A lower bound from overlapping impurity models for an 11-site piece of the triangular lattice in the attractive Hubbard model

The sites, with one orbital each, lie on a triangular grid:

 1   2   3   4   5
       6       7   8
     9  10
      11

The 15 nearest-neighbour bonds are 1–2–3–4–5, 7–8, 9–10–11, 2–6, 3–6, 4–7, 5–7, 5–8, 6–9, 6–10 and 9–11. The Hamiltonian is H = −t Σ hᵢⱼ + Σ εᵢnᵢ + U Σ nᵢ↑nᵢ↓, where hᵢⱼ = Σσ (c†ᵢσ cⱼσ + h.c.) hops along a bond. Here t = 1 and U = −2, so energies are in units of t. The site energy εᵢ is −2 on site 4, and 0 elsewhere.

We bound E₀, the lowest energy of this finite lattice model with 10 electrons, by writing H as small impurity models plus free electrons.

Bounds are rounded outwards (lower ones down, upper ones up, after a tiny safety margin that can shift even round values). Gaps and their percentages come from the printed numbers.

The one-electron levels are −3.477, −2.811, −1.729, −1.058, −0.203, 0.627, 1 (twice), 1.183, 1.567 and 1.900, so 10 free electrons close a shell below a gap of 0.830. The best determinant found gives −23.942 and a Lanczos vector of spin 0 over 213,444 determinants gives E₀ ≤ −24.414. The difference, 0.472, serves as the correlation energy.

Let P be the spin-summed density matrix of free electrons at a temperature τ. For τ = 0.5, the best of seven tried for single sites, the chemical potential is −0.04 and the occupations, each rounded from its full value, are over 1.99, 1.99, 1.93, 1.77, 1.16, 0.42, 0.22 (×2), 0.16, 0.08 and 0.04. In P, site i is tied to just one other orbital, its bath fᵢ ∝ Σ Pᵢⱼcⱼ over j ≠ i. Since −2n↑n↓ = −(n − 1)² − (n − 1), we take from H, for each site, the two-orbital piece −(nᵢ − 1)² − vΣσ(c†ᵢσfᵢσ + h.c.) + a(nᵢ − 1) + b(Σσ f†ᵢσfᵢσ − 1), with fᵢ normalized. What remains has no interaction, and the lowest energies of all the parts add up to a lower bound, although the fᵢ overlap. A piece's lowest energy is taken over all electron numbers. Below, fᵢ is row i of 100P, rounded and without its smallest entries, for the first of the equivalent sites; v, a and b are tuned; and the slack is the piece's mean in the symmetry-averaged trial state less its bound.

sites | fᵢ ∝ | v | a | b | energy ≥ | slack
1 | 58c₂ − 5c₄ − 5c₆ − 5c₉ − 5c₁₀ − 4c₃ + 4c₁₁ | 0.39 | −0.3 | −0.16 | −1.4601 | 0.027
2 | 58c₁ + 48c₃ + 44c₆ − 11c₁₁ − 10c₄ − 6c₉ − 6c₁₀ + 5c₈ | 0.66 | −0.05 | −0.19 | −1.9259 | 0.040
3 | 48c₂ + 47c₆ + 40c₄ − 12c₁₁ − 9c₈ − 7c₅ − 7c₇ − 5c₉ − 5c₁₀ − 4c₁ | 0.5 | −0.26 | −0.37 | −1.6320 | 0.072
4 | 40c₃ + 27c₅ + 27c₇ − 23c₈ − 10c₂ − 9c₆ − 5c₁ + 4c₁₁ | 0.42 | −0.6 | −0.12 | −1.7261 | 0.012
5, 7 | 55c₈ + 50c₇ + 27c₄ − 7c₃ | 0.56 | 0.01 | −0.21 | −1.7711 | 0.036
6 | 47c₃ + 44c₂ + 38c₉ + 38c₁₀ − 9c₄ − 5c₁ + 4c₈ − 4c₁₁ | 0.55 | −0.15 | −0.23 | −1.7147 | 0.089
8 | 55c₅ + 55c₇ − 23c₄ − 9c₃ + 5c₂ + 4c₆ | 0.5 | −0.19 | −0.2 | −1.6182 | 0.036
9, 10 | 54c₁₀ + 49c₁₁ + 38c₆ − 6c₂ − 5c₁ − 5c₃ | 0.57 | −0.01 | −0.23 | −1.7882 | 0.044
11 | 49c₉ + 49c₁₀ − 12c₃ − 11c₂ + 4c₁ + 4c₄ − 4c₆ | 0.41 | −0.21 | −0.24 | −1.4619 | 0.084

The 11 pieces add up to at least −18.6575. H's one-body matrix less theirs has eigenvalues e = −1.897, −0.704, 0.238, 0.364, 0.366, 0.368, 0.370 (twice), 0.571, 0.883 and 1.222, and the remainder is Σ e(n − 1) over those orbitals, plus Σεᵢ + (U/2)(10 − 11) = −1. With 10 electrons Σ e(n − 1) is at least −5.418, so E₀ ≥ −1 − 5.418 − 18.6575 = −25.0755. The 11 pieces' slacks add up to 0.520, which is 79% of the 0.6615 between this and the upper bound. The pieces take so much hopping that the gap at the Fermi level shrinks from 0.830 to almost nothing in the remainder.

With P unrounded, τ sets how far the baths reach. A piece can also be a bond with its baths (orthogonalized to it and each other), any one-body terms and tuned shares of U. Each bound is found and verified in about 0.2 s for sites and 1.0 s for bonds, and gaps are shares of the correlation energy.

τ | neighbours' share of Σ Pᵢⱼ², i ≠ j | E₀ ≥ from 11 sites | gap | E₀ ≥ from 15 bonds | gap
0.1 | 87% | −25.211 | 169% | −24.613 | 42%
0.2 | 90% | −25.122 | 150% | −24.624 | 44%
0.3 | 92% | −25.070 | 139% | −24.638 | 47%
0.5 | 96% | −25.034 | 131% | −24.629 | 46%
0.7 | 97% | −25.075 | 140% | −24.620 | 44%
1 | 99% | −25.146 | 155% | −24.627 | 45%
2 | 99.9% | −25.281 | 184% | −24.658 | 52%

At τ = 0.1, the 19 connected triples with their baths (up to six orbitals, 33 s) give E₀ ≥ −24.478, a gap of 14%. Without baths, the bounds and gaps are −28.555 (877%) for sites, −26.819 (510%) for bonds, −25.749 (283%) for triples and −24.869 (96%) for connected sets of four. At best, −24.478 ≤ E₀ ≤ −24.414. At other U, the best of those temperatures give:

U | best determinant | E₀ ≤ | τ | E₀ ≥ from sites | gap | τ | E₀ ≥ from bonds | gap
−0.5 | −19.8651 | −19.8972 | 0.1 | −19.9628 | 204% | 0.1 | −19.9136 | 51%
−1 | −21.198 | −21.322 | 0.2 | −21.555 | 188% | 0.1 | −21.381 | 48%
−4 | −30.027 | −31.497 | 1 | −32.759 | 86% | 2 | −31.871 | 25%
−8 | −47.075 | −48.341 | 2 | −49.926 | 125% | 2 | −48.734 | 31%